A particle in a convex hexagon

The vertices are A(0, 0), B(9, 2), C(9, 3), D(5, 4), E(4, 4) and F(0, 3). Bound the lowest eigenvalue λ of the continuum −∇² with hard walls.

Bounds are rounded outwards (lower ones down, upper ones up), and mean energies are rounded up. Gaps and errors come from the printed bounds.

Each side has a linear function d that vanishes on it, and a point's distance from it is d/|∇d|.

side | function | length | value at (2, 2) | length/distance
AB | d₁ = 9y − 2x | √85 | 14 | 85/14
BC | d₂ = 9 − x | 1 | 7 | 1/7
CD | d₃ = 21 − x − 4y | √17 | 11 | 17/11
DE | d₄ = 4 − y | 1 | 2 | 1/2
EF | d₅ = x + 12 − 4y | √17 | 6 | 17/6
FA | d₆ = x | 3 | 2 | 3/2

The area is S = 23, the perimeter P = 22.466, and the last column adds up to Q = 12.593. As d₁ + d₄ + 2d₅ = 28, the inradius is R ≤ 28/(√85 + 1 + 2√17) ≤ 1.517. With j = 2.4048255… the first zero of J₀, the classical inequalities for convex regions give:

name | inequality | bound
Hersch | λ ≥ (π/2R)² | 1.072
Makai | λ ≥ (πP/4S)² | 0.5885
Faber–Krahn | λ ≥ πj²/S | 0.7899
Pólya–Szegő | λ ≤ j²Q/2S | 1.584
Pólya | λ ≤ (πP/2S)² | 2.355

Next, |∇ψ|² = (1/10)(∂xψ − 3∂yψ)² + (1/10)(3∂xψ + ∂yψ)². The longest chords in these directions are (28/29)×(1, −3) (between E and (144/29, 32/29)) and 3×(3, 1) (between C and A). On a chord t×v, the squared derivative along v costs at least π²/t², so λ ≥ π²(841/7840 + 1/90) ≥ 1.168.

Barta's bound is the infimum of −∇²φ/φ for a positive φ. With φ = d₁^0.9 d₂^0.4 d₃^0.1 d₄^0.1 d₅^0.9 d₆^0.6 that ratio is

7.65/d₁² + 0.24/d₂² + 1.53/d₃² + 0.09/d₄² + 1.53/d₅² + 0.24/d₆² − 1.44/(d₁d₂) + 6.12/(d₁d₃) + 1.62/(d₁d₄) + 61.56/(d₁d₅) + 2.16/(d₁d₆) − 0.08/(d₂d₃) + 0.72/(d₂d₅) + 0.48/(d₂d₆) − 0.08/(d₃d₄) − 2.7/(d₃d₅) + 0.12/(d₃d₆) − 0.72/(d₄d₅) − 1.08/(d₅d₆).

Exact Bernstein coefficients on 29 triangles show it to be at least 0.877. At (3.6, 2.6), where d = (16.2, 5.4, 7, 1.4, 5.2, 3.6), it is 0.8804. This bound is below Hersch's.

Crouzeix–Raviart elements prove λ₂ ≥ 1.94, so Temple's bound is mean − variance/(1.94 − mean). The trial states are d₁d₂d₃d₄d₅d₆ times a polynomial. The mean energy and variance below belong to the polynomial that is best for Temple, and Rayleigh's upper bound has its own.

degree | terms | mean | variance | Temple | Rayleigh | gap/Rayleigh | time
0 | 1 | 2.278 | 6.96 | no bound | 2.278 | – | 5 ms
1 | 3 | 1.631 | 1.13 | no bound | 1.587 | – | 6 ms
2 | 6 | 1.497 | 0.851 | no bound | 1.448 | – | 7 ms
4 | 15 | 1.500 | 0.499 | 0.365 | 1.370 | 73% | 10 ms
6 | 28 | 1.555 | 0.2829 | 0.820 | 1.345 | 39% | 20 ms
8 | 45 | 1.570 | 0.2057 | 1.014 | 1.3348 | 24% | 30 ms

Lehmann–Goerisch with 831 quintic finite-element functions gives 1.325241 ≤ λ ≤ 1.325243. Measured from the latter, Temple's error at degree 8 is about 33 times Rayleigh's. At E, with 166.0°, ψ grows as r^1.08, but these polynomials as r².